Inner projections for two particles on a sphere, with inverse-quartic repulsion

Two spin-½ fermions on the surface of a sphere in ℝ³ have H = −½(∇₁² + ∇₂²) + V, with V = 30/r⁴ along the chord r, for unit radius. E is the lowest level of symmetry ¹Fᵉ, whose states are functions of r times (ζ₁z₂ − ζ₂z₁)(ζ₁² − ζ₂²), with ζ = x + iy.

Bounds are rounded outwards (lower ones down, upper ones up). Gaps come from the printed numbers.

Write the state as f(r) times the free state with orbital momenta 1 and 3. On f, H = 7 + K + V, and means ⟨…⟩ have the weight r⁵(4 − r²)² on [0, 2]. Here Krᵏ = ¼k(k + 10) rᵏ − k(k + 4) rᵏ⁻², so Kr = −5/r + (11/4)r and Kr² = −12 + 6r². Its levels are 0, 6, 14, 24, … ⟨Krᵏ⟩ = 0 and ⟨r⟩ = 320/231 give ⟨r⁻¹⟩ = 16/21, ⟨r²⟩ = 2, ⟨r³⟩ = 1280/429, ⟨r⁴⟩ = 32/7, ⟨r⁵⟩ = 1024/143, ⟨r⁶⟩ = 80/7, ⟨r⁷⟩ = 4096/221 and ⟨r⁸⟩ = 640/21.

Schwarz's inequality gives V ≥ |g⟩⟨g|/⟨g²/V⟩ for any g. Choosing g = (K − ε)f makes this weaker repulsion solvable: it lifts as many of K's levels above ε as the quadratic form G = ⟨fg⟩ + ⟨g²/V⟩ has negative directions. Try f = 1, with Kf = 0 and 1/V = r⁴/30:
⟨r⁴f²⟩ = ⟨r⁴⟩ = 32/7.
So G = (16/105)ε² − ε, negative from 0 to 6.563. K's next level is 6, so this proves only E − 7 ≥ 6.

At ε = 6.462, two levels must be lifted:
f = 1 − 0.164r − 0.299r²
g = 0.82/r − 2.874 + 0.608768r + 0.138138r²
⟨fg⟩ ≈ −0.2314
⟨g²/V⟩ ≈ 0.1677;
f = 1 − 2.88r + 2.1r²
g = 14.4/r − 31.662 + 10.69056r − 0.9702r²
⟨fg⟩ ≈ −9.634387
⟨g²/V⟩ ≈ 9.633982.
G ≈ [[−0.0637, 0.000210], [0.000210, −0.000405]] is negative definite, so E − 7 ≥ 6.462. Bazley's projection on 1, 2, 4, 8 and 16 of K's eigenfunctions gives 6.000, 6.386, 6.4639, 6.465537 and 6.465551185.

Building f from the first n of 1, r, r², …, with Rayleigh–Ritz in the same, encloses E − 7. Gaps are relative to V's shift of this level, about 6.47.
n | lower | upper | gap | time
2 | 5.99 | 7.78 | 28% | 10 ms
3 | 6.462 | 6.510 | 0.74% | 10 ms
4 | 6.4640 | 6.4698 | 0.090% | 20 ms
6 | 6.46553 | 6.46574 | 0.0032% | 30 ms
8 | 6.4655493 | 6.4655552 | 9.1×10⁻⁵% | 30 ms
12 | 6.465551188 | 6.465551253 | 1.0×10⁻⁶% | 70 ms
So 13.465551188 ≤ E ≤ 13.465551253.